The one-dimensional soft-Coulomb model of H₄

Four electrons on a continuous line repel by w(r) = 1/√(r² + 1), in atomic units. Fixed nuclei of charges 1, 1, 1 and 1 at x = −4.75, −3.25, 0.75 and 4.75 attract each with v(x) = −1/√((x + 4.75)² + 1) − 1/√((x + 3.25)² + 1) − 1/√((x − 0.75)² + 1) − 1/√((x − 4.75)² + 1). E is the lowest triplet. Nuclear repulsion is not included.

Bounds, including those on v and orbital energies, are rounded outwards (lower ones down, upper ones up). Gaps come from the printed numbers.

Cutting the line at ±15 with Neumann conditions can only lower E, and v ≥ −0.296 outside. With one, two, three or four electrons out there, their repulsion dropped and the rest bounded as below, the energy is at least −3.689 − 0.296 = −3.985, −2.846 − 2 × 0.296 = −3.438, −1.678 − 3 × 0.296 = −2.566 or −4 × 0.296 = −1.184. So a lower bound for |x| < 15 holds on the whole line, up to −3.985.

At the nuclei, v(−4.75) = −1 − 1/√3.25 − 1/√31.25 − 1/√91.25 = −1.838, v(−3.25) = −1/√3.25 − 1 − 1/√17 − 1/√65 = −1.921, v(0.75) = −1/√31.25 − 1/√17 − 1 − 1/√17 = −1.664 and v(4.75) = −1/√91.25 − 1/√65 − 1/√17 − 1 = −1.471. Inside the cuts, orbitals 1 to 6 have energies of at least −1.678, −1.386, −1.197, −1.107, −0.844, −0.662. Dropping w gives E ≥ −2 × 1.678 − 1.386 − 1.197 = −5.939.

A preliminary trial state gives E ≤ −4.21. Bazley's inequality w ≥ P[P(w + c)⁻¹P]⁻¹P − c holds for any projection P and shift c > 0. If P keeps the orbital products with energy under the cutoff −4.21 + 6c, all others stay at or above −4.21, and a finite matrix gives the bound. Projected singly, the pairs in the orbitals (1,1,2,3), even or odd under exchange, would trade means for harmonic means:
pair | number | ⟨w⟩ | 1/⟨1/(w + 0.05)⟩ − 0.05
(1,1) even | 1 | 0.696 | 0.611
(1,2) odd | 1.5 | 0.286 − 0.030 ≈ 0.256 | 0.226
(1,2) even | 0.5 | 0.286 + 0.030 ≈ 0.316 | 0.246
(1,3) odd | 1.5 | 0.306 − 0.048 ≈ 0.258 | 0.188
(1,3) even | 0.5 | 0.306 + 0.048 ≈ 0.354 | 0.206
(2,3) odd | 1 | 0.341 − 0.073 ≈ 0.268 | 0.223
First order is about −5.939 + 0.696 + 1.5 × 0.256 + 0.5 × 0.316 + 1.5 × 0.258 + 0.5 × 0.354 + 0.268 ≈ −3.869. The cutoff −3.91 keeps 374 triplets and gives −4.233. The best trial state's main configurations in the first eight orbitals have these uncertified weights.
orbitals | energy | in that matrix's lowest state | in the best trial state
(1,1,2,3) | −2 × 1.678 − 1.386 − 1.197 = −5.939 | 0.4621 | 0.4570
(1,1,2,4) | −2 × 1.678 − 1.386 − 1.107 = −5.849 | 0.3637 | 0.3603
(1,1,2,5) | −2 × 1.678 − 1.386 − 0.844 = −5.586 | 0.0488 | 0.0487
(1,2,3,4) | −1.678 − 1.386 − 1.197 − 1.107 = −5.368 | 0.0263 | 0.0264
(1,1,3,4) | −2 × 1.678 − 1.197 − 1.107 = −5.660 | 0.0264 | 0.0263
(1,1,2,6) | −2 × 1.678 − 1.386 − 0.662 = −5.404 | 0.0110 | 0.0109
(1,2,4,5) | −1.678 − 1.386 − 1.107 − 0.844 = −5.015 | 0.0093 | 0.0104
all others | – | 0.0524 | 0.0600

Rayleigh–Ritz with walls at ±15 gives upper bounds, and gaps are relative to w's effect, 1.72.
c | cutoff | Neumann states | lower | upper | gap | time
0.05 | −3.91 | 374 | −4.233 | −4.221 | 0.70% | 0.18 s
0.2 | −3.01 | 1479 | −4.2267 | −4.2233 | 0.20% | 1.3 s
So −4.2267 ≤ E ≤ −4.2233. The trial state has ⟨Σw⟩ ≈ 1.57 and largest natural occupations 1.955, 0.999, 0.998, 0.041, with 1.03, 0.98, 0.98 and 1.01 electrons nearest to x = −4.75, −3.25, 0.75 and 4.75.

Moving the four nuclei gives:
spacings | nuclear repulsion | that plus E
0.5, 3, 3 | 2.1181 | [−2.6065, −2.5966]
1, 3.5, 3.5 | 1.7389 | [−2.7319, −2.7231]
1.5, 4, 4 | 1.44738 | [−2.7794, −2.7759]
2, 4.5, 4.5 | 1.2341 | [−2.7790, −2.7712]
3, 5.5, 5.5 | 0.9526 | [−2.7231, −2.7202]
So along this path the total has a local minimum between (1, 3.5, 3.5) and (3, 5.5, 5.5).